Casimir bounds for a Heisenberg magnet on a graph of five sites and five bonds

Site i has spin sᵢ and spin vector Sᵢ (ħ = 1). Enclose the lowest eigenvalue E₀ of
  (a) H = S₁·S₂ + S₂·S₃ + S₂·S₄ + 4S₂·S₅ + S₄·S₅, with spin 3/2 on sites 1, 2 and 3; 1 on sites 4 and 5
  (b) H = S₁·S₂ + S₂·S₃ + S₂·S₄ + S₂·S₅ + S₄·S₅, with spin 1/2 on sites 1, 2 and 3; 5/2 on sites 4 and 5
  (c) H = 4S₁·S₂ + 4S₂·S₃ + S₂·S₄ + S₂·S₅ + S₄·S₅, with all spins 3/2
  (d) H = S₁·S₂ + S₂·S₃ + 2S₂·S₄ + 2S₂·S₅ + S₄·S₅, with all spins 3/2

(a) Giving each term its own lowest eigenvalue, E₀ ≥ −22. Larger blocks can do better, and the addition of angular momenta solves some of them.

If the spins of two groups of sites add up to p ≥ q, the scalar product of their spin vectors is at least −q(p + 1). Allowing stars (a site with some of its neighbours), write H as the sum of the left sides in
  2S₂·S₅ ≥ −2·1·(5/2) = −5
  S₂·(S₁ + S₃ + S₄ + S₅) ≥ −(3/2)·6 = −9
  S₅·(S₂ + S₄) ≥ −1·(7/2) = −7/2
The shared terms add up: 2 + 1 + 1 = 4 for S₂·S₅. So E₀ ≥ −35/2 = −17.5.

Over all pairs of a group with total spin S, Σ Sᵢ·Sⱼ = [S(S+1) − Σ sᵢ(sᵢ+1)]/2. Allowing fully connected groups, write H as the sum of the left sides in
  2S₂·S₅ ≥ −5
  S₂·(S₁ + S₃ + S₅) ≥ −(3/2)·5 = −15/2
  S₂·S₄ + S₂·S₅ + S₄·S₅ ≥ (3/4 − 15/4 − 2·2)/2 = −7/2
Here 2 + 1 + 1 = 4 for S₂·S₅. So E₀ ≥ −16.

For an upper bound, take the state with
  S₂ and S₁ + S₃ + S₄ + S₅ (spin 5) coupled to spin 7/2 up, with scalar product −9 and ⟨S₁ᶻ⟩ = ⟨S₃ᶻ⟩ = 7/5, ⟨S₂ᶻ⟩ = −7/6, ⟨S₄ᶻ⟩ = ⟨S₅ᶻ⟩ = 14/15
In a group of sites at its largest spin p, Sᵢ acts as sᵢ/p times the group's spin, and an inner bond gives sᵢsⱼ. The moments follow from a rule: if spins p and q are coupled to total spin S with Sᶻ = S, the first has the mean z component [S(S+1) + p(p+1) − q(q+1)]/(2S + 2). This gives ⟨H⟩ = −27/10 − 27/10 − 9/5 + 4·(−9/5) + 1 = −67/5 = −13.4.

Hence −16 ≤ E₀ ≤ −13.4, a gap of 19% of the trial energy's depth below the spectrum's mean (at 0). Numerically (uncertified) E₀ ≈ −14.5397, so the lower bound has 56% of the slack.

(b) Term by term, E₀ ≥ −55/4.

Allowing stars, write H as the sum of the left sides in
  S₄·S₅ ≥ −(5/2)·(7/2) = −35/4
  S₂·(S₁ + S₃ + S₄ + S₅) ≥ −(1/2)·7 = −7/2
So E₀ ≥ −49/4 = −12.25.

Allowing fully connected groups, write H as the sum of the left sides in
  S₂·(S₁ + S₃) ≥ −(1/2)·2 = −1
  S₂·S₄ + S₂·S₅ + S₄·S₅ ≥ (3/4 − 3/4 − 2·(35/4))/2 = −35/4
So E₀ ≥ −39/4 = −9.75.

For an upper bound, take the state with
  S₁ + S₃ (spin 1) and S₂ coupled to spin 1/2 up, with scalar product −1 and ⟨S₁ᶻ⟩ = ⟨S₃ᶻ⟩ = 1/3, ⟨S₂ᶻ⟩ = −1/6
  the singlet S₄·S₅ = −35/4
A bond between separate factors of the state gives ⟨Sᵢᶻ⟩⟨Sⱼᶻ⟩. This gives ⟨H⟩ = −1/2 − 1/2 − 35/4 = −39/4 = −9.75. The bounds meet, so E₀ = −39/4 = −9.75.

(c) Term by term, E₀ ≥ −165/4.

Allowing stars, write H as the sum of the left sides in
  S₄·S₅ ≥ −(3/2)·(5/2) = −15/4
  3S₂·(S₁ + S₃) ≥ −3·(3/2)·4 = −18
  S₂·(S₁ + S₃ + S₄ + S₅) ≥ −(3/2)·7 = −21/2
Here 3 + 1 = 4 for S₁·S₂, S₂·S₃. So E₀ ≥ −129/4 = −32.25.

Allowing fully connected groups, write H as the sum of the left sides in
  4S₂·(S₁ + S₃) ≥ −4·(3/2)·4 = −24
  S₂·S₄ + S₂·S₅ + S₄·S₅ ≥ (3/4 − 3·(15/4))/2 = −21/4
So E₀ ≥ −117/4 = −29.25.

For an upper bound, take the state with
  S₁ + S₃ (spin 3) and S₂ coupled to spin 3/2 up, with scalar product −6 and ⟨S₁ᶻ⟩ = ⟨S₃ᶻ⟩ = 6/5, ⟨S₂ᶻ⟩ = −9/10
  the singlet S₄·S₅ = −15/4
This gives ⟨H⟩ = 4·(−3) + 4·(−3) − 15/4 = −111/4 = −27.75.

Hence −29.25 ≤ E₀ ≤ −27.75, a gap of 5.4% of the trial energy's depth below the spectrum's mean (at 0). Numerically E₀ ≈ −27.8534, so the lower bound has 93% of the slack.

(d) Term by term, E₀ ≥ −105/4.

Allowing stars, write H as the sum of the left sides in
  (1/2)S₂·(S₄ + S₅) ≥ −(1/2)·(3/2)·4 = −3
  S₂·(S₁ + S₃ + S₄ + S₅) ≥ −21/2
  (1/2)S₄·(S₂ + S₅) ≥ −3
  (1/2)S₅·(S₂ + S₄) ≥ −3
Here 1/2 + 1 + 1/2 = 2 for S₂·S₄, S₂·S₅; 1/2 + 1/2 = 1 for S₄·S₅. So E₀ ≥ −39/2 = −19.5.

Allowing fully connected groups, write H as the sum of the left sides in
  S₂·(S₁ + S₃ + S₄ + S₅) ≥ −21/2
  S₂·S₄ + S₂·S₅ + S₄·S₅ ≥ −21/4
Here 1 + 1 = 2 for S₂·S₄, S₂·S₅. So E₀ ≥ −63/4 = −15.75.

For an upper bound, take the state with
  S₁ + S₃ + S₄ + S₅ (spin 6) and S₂ coupled to spin 9/2 up, with scalar product −21/2 and ⟨S₁ᶻ⟩ = ⟨S₃ᶻ⟩ = ⟨S₄ᶻ⟩ = ⟨S₅ᶻ⟩ = 63/44, ⟨S₂ᶻ⟩ = −27/22
This gives ⟨H⟩ = −21/8 − 21/8 + 2·(−21/8) + 2·(−21/8) + 9/4 = −27/2 = −13.5.

Hence −15.75 ≤ E₀ ≤ −13.5, a gap of 17% of the trial energy's depth below the spectrum's mean (at 0). Numerically E₀ ≈ −13.7248, so the lower bound has 90% of the slack.